TM gap above band 1 of a square photonic crystal of round rods, with plane group p4mm

Light in the plane of an infinite crystal obeys −∇²E = (2πν)² εE, for the field perpendicular to the plane, where ν is 1 over the vacuum wavelength. The cell is spanned by perpendicular vectors of length 1. With centres in fractional coordinates, ε = 6 in a disc of radius 0.31 centred at (1/2, 1/2); and ε = 1 elsewhere. Bound max ν₁(k) and min ν₂(k) over the Brillouin zone.

Bounds, including that on |k|, are rounded outwards (lower ones down, upper ones up). So are the percentages that bound gap/midgap, which come from the printed bounds on ν.

Wave vectors are listed in the reciprocal basis, so exp(2πi G·r) is periodic for integers G = (h, j), and |G|² = h² + j². The discs fill f = π×0.31² ≈ 0.3019 of the cell. So ε has mean 2.510 and Fourier coefficients 5 × f F S, where F = 2J₁(x)/x at x = 2π|G| × radius, and S is the mean of exp(−2πi G·r) over the centres. These are the first few, with each entry calculated from unrounded values:

G | G² | x | F | S | coefficient
(1, 0) | 1 | 1.95 | 0.595 | −1 | −0.898
(1, 1) | 2 | 2.75 | 0.308 | 1 | 0.465
(2, 0) | 4 | 3.90 | −0.013 | 1 | −0.020
(2, 1) | 5 | 4.36 | −0.087 | −1 | 0.131
(2, 2) | 8 | 5.51 | −0.124 | 1 | −0.187
(3, 0) | 9 | 5.84 | −0.104 | −1 | 0.157
(3, 1) | 10 | 6.16 | −0.079 | 1 | −0.119

Write [g] for a function's matrix in the kept plane waves. Ritz's method, with [ε], gives upper bounds. By Cauchy–Schwarz, multiplication by a positive g is at least the operator that is [1/g]⁻¹ on those waves and 0 on the rest. Apply that to g = c − ε, with a constant c > 6. The omitted waves then decouple and see ε = c. So replacing [ε] by c − [1/g]⁻¹ gives lower bounds, so long as each omitted wave has |k + G|² ≥ cν².

For example, at k = (1/2, 0) keep the two waves with |k + G|² = 0.25, the next having 1.25. The better standing wave puts 0.3019 + 0.1797 of its square in the discs, so its Ritz value is ν² ≈ 0.25/(0.4816×6 + 0.5184×1), and ν₁ ≤ 0.271. For ν = 0.256, c ≈ 19.07, and the replacement's larger eigenvalue is c − 1/(0.4816×0.076511 + 0.5184×0.055340) ≈ 3.811, at most |k|²/ν² ≈ 3.815. So ν₁ ≥ 0.256 there.

Symmetry and time reversal leave 1/8 of the zone, a triangle with corners Γ = (0, 0), X = (1/2, 0) and M = (1/2, 1/2). There |k| ≤ 0.708, so c = (least omitted |G| − 0.708)²/0.58², rounded down, serves up to ν = 0.58. Where a coarse search puts the edges:

waves | next G² | c | ν₁ at M | ν₂ at X | time
13 | 5 | 6.94 | [0.301, 0.321] | [0.332, 0.377] | 6 ms
45 | 16 | 32.2 | [0.31799, 0.31887] | [0.3709, 0.3732] | 9 ms
137 | 45 | 107 | [0.31867, 0.31882] | [0.37256, 0.37290] | 35 ms
349 | 113 | 292 | [0.318772, 0.318803] | [0.372795, 0.372871] | 0.3 s

With 349 waves, the symmetry points and corners have:

k | vacuum ν² | ν₁ | ν₂
Γ | 0, 1 (×4) | [0.000, 0.001] | [0.543, 0.544]
X | 1/4 (×2) | [0.260, 0.261] | [0.372, 0.373]
M | 1/2 (×4) | [0.318, 0.319] | [0.454, 0.455]

The quadratic form is convex in k. So on a triangle, the top Ritz value in the centre's lowest state is greatest at a corner, and bounds ν₁ from above. Five triangles give ν₁ ≤ 0.3283:

corners | its ν there
Γ, X, (1/4, 1/4) | 0.0406, 0.3026, 0.2157
(1/4, 1/4), X, (1/2, 1/4) | 0.2330, 0.2743, 0.3020
(1/4, 1/4), (1/2, 1/4), (3/8, 3/8) | 0.2277, 0.3041, 0.2946
(3/8, 3/8), (1/2, 1/4), (1/2, 3/8) | 0.2995, 0.2902, 0.3116
(3/8, 3/8), (1/2, 3/8), M | 0.3023, 0.3109, 0.3283

For ν₂, take the lower-bound form, replace it by its tangent in k at the centre, and add a large penalty, of rank one, on its own lowest state there. The least eigenvalue is then at most ν₂², and concave in k, so it's least at a corner. Five triangles give ν₂ ≥ 0.3400:

corners | its ν there
Γ, (1/4, 0), (1/4, 1/4) | 0.5355, 0.4564, 0.4540
(1/4, 0), (3/8, 1/8), (1/4, 1/4) | 0.4545, 0.4081, 0.4615
(1/4, 0), X, (3/8, 1/8) | 0.4512, 0.3444, 0.4093
(1/4, 1/4), X, (1/2, 1/4) | 0.4481, 0.3400, 0.3902
(1/4, 1/4), (1/2, 1/4), M | 0.4355, 0.3937, 0.4222

Now bisect the worst cell repeatedly, each half keeping its parent's bound if that is better.

triangles | max ν₁ ≤ | min ν₂ ≥ | gap/midgap ≥ | time
1 + 1 | 0.4035 | 0.3148 | not proved | 85 ms
5 + 5 | 0.3283 | 0.3400 | 3.5% | 0.5 s
20 + 20 | 0.3189 | 0.3724 | 15.4% | 2.0 s
20 + 80 | 0.3189 | 0.3727 | 15.5% | 6.8 s

So 0.3189 < ν < 0.3727 has no TM mode. Conversely ν₁ ≥ 0.318772 at M and ν₂ ≤ 0.372871 at X, which encloses both edges and limits the ratio to 15.7%. Before rounding, the cutoff's uncertainty in those two levels makes up nearly all of the enclosures' combined width. Those two Ritz states hold 96% and 61% of their electric energy where ε = 6.

TE modes fill this gap: band 1 runs from 0 at Γ to above 0.454 at M.

With 145 waves and other sizes:

radius | max ν₁ | min ν₂
0.265 | [0.338, 0.339] | [0.413, 0.414]
0.295 | [0.324, 0.325] | [0.385, 0.387]
0.325 | [0.313, 0.314] | [0.359, 0.360]
0.355 | [0.305, 0.306] | [0.334, 0.335]

Raising ε anywhere lowers every frequency, so 0.325 < ν < 0.359 stays free of TM modes even if each radius errs independently by up to 0.015.